A strict-correlation bound on the ground state of three electrons hopping on 5 sites of a square lattice

A finite lattice model has three spin-polarized electrons, at most one per site. The sites are A (0,0), B (1,0), C (2,0), D (1,1), E (1,2):

  A B C
    D
    E

The Coulomb pair energy 36/r is rounded to w = 36, 25, 18, 16 at squared distances r² = 1, 2, 4, 5. An attraction −w to each of D and E (−50 on the site itself) gives the rounded site energies v = A −41, B −54, C −41, D −86, E −86. With n_i counting the particles on site i, the Hamiltonian is Ĥ = T + Σ v_i n_i + W, where W is the total repulsion and T hops with amplitude −t = −2 along the bonds AB, BC, BD, DE. E₀ is its lowest eigenvalue.

Bounds are rounded outwards (lower ones down, upper ones up), and probabilities are rounded down. Gaps come from the printed numbers.

The pair energies are
   B  C  D  E
A 36 18 25 16
B    36 36 18
C       25 16
D          36

Upper bounds. Without hopping, a best configuration (list of occupied sites) is ADE, with repulsion 25 + 16 + 36 = 77 and site energy −213, so E₀ ≤ −136. A trial vector from diagonalizing 10 states gives E₀ ≤ −138.9012, with ⟨n⟩ = A 0.26, B 0.49, C 0.26, D 1.00, E 1.00 (rounding makes them total 3.01). Gaps are relative to the 2.9012 that hopping gains.

Lower bounds. For any potential u, Ĥ = (T + Σ (v_i + u_i) n_i) + (W − Σ u_i n_i). The first part describes free fermions, and is at least the sum of its lowest filled levels, which are rounded down here. The second is classical, and is at least its minimum over the 10 configurations.
1. Take u = 0. The filled levels sum to −88.0599 − 84.0659 − 54.4667 = −226.5925. The classical minimum is 50, at ACE. So E₀ ≥ −176.5925 (gap 1299%).
2. Take u = −v, which leaves bare hopping. The filled levels sum to −3.6956 − 1.5308 + 0.0000 = −5.2264. The classical minimum is 77 − 213 = −136, at ADE (tied with BDE and CDE). So E₀ ≥ −141.2264 (gap 80%).
3. Take the mean field of the trial occupations, Σ_{j≠i} w_ij ⟨n_j⟩, rounded and shifted: u = (10, 20, 10, 14, 0). The filled levels sum to −86.2816 − 71.8242 − 35.6211 = −193.7269. The classical minimum is 50 − 20 = 30, at ACE. So E₀ ≥ −163.7269 (gap 856%).
4. Maximize over u, which is Kohn–Sham theory with the strictly correlated functional, and round: u = (0, 13, 0, 27, 9). The filled levels sum to −77.2209 − 59.0055 − 43.6998 = −179.9262. The classical minimum is 68 − 27 = 41, at ACD (tied with ACE, ADE, BDE and CDE). So E₀ ≥ −138.9262 (gap 0.86%).

Before u is rounded, mixtures of the free ground states and of the classical minima share one density, A 0.26, B 0.49, C 0.26, D 1.00, E 1.00 (uncertified; rounding makes them total 3.01). The determinant of the filled levels is itself a trial state, with energy at most −138.8. The gap of 0.0250 has two sources: the trial vector lies 0.0065 above step 4's sum of levels and 0.0185 above its classical minimum. Five of the vector's likeliest configurations are
configuration | repulsion W | Σu | W − Σu above its minimum | probability
BDE | 36 + 18 + 36 = 90 | 49 | 0 | 0.485
ADE | 25 + 16 + 36 = 77 | 36 | 0 | 0.255
CDE | 25 + 16 + 36 = 77 | 36 | 0 | 0.255
ABE | 36 + 16 + 18 = 70 | 22 | 7 | 0.001
BCE | 36 + 18 + 16 = 70 | 22 | 7 | 0.001

Changing the hopping, with u optimized anew and each gap relative to that hopping's gain:
t | E₀ ≥, with u = 0 | E₀ ≥, best u | E₀ ≤ | gap
1 | −176.2 | −137.4403 | −137.4332 | 0.50%
2 | −176.6 | −138.9262 | −138.9012 | 0.86%
8 | −182.9 | −148.465 | −148.231 | 1.9%
20 | −201.1 | −169.05 | −168.34 | 2.2%
80 | −334.6 | −315.85 | −313.39 | 1.4%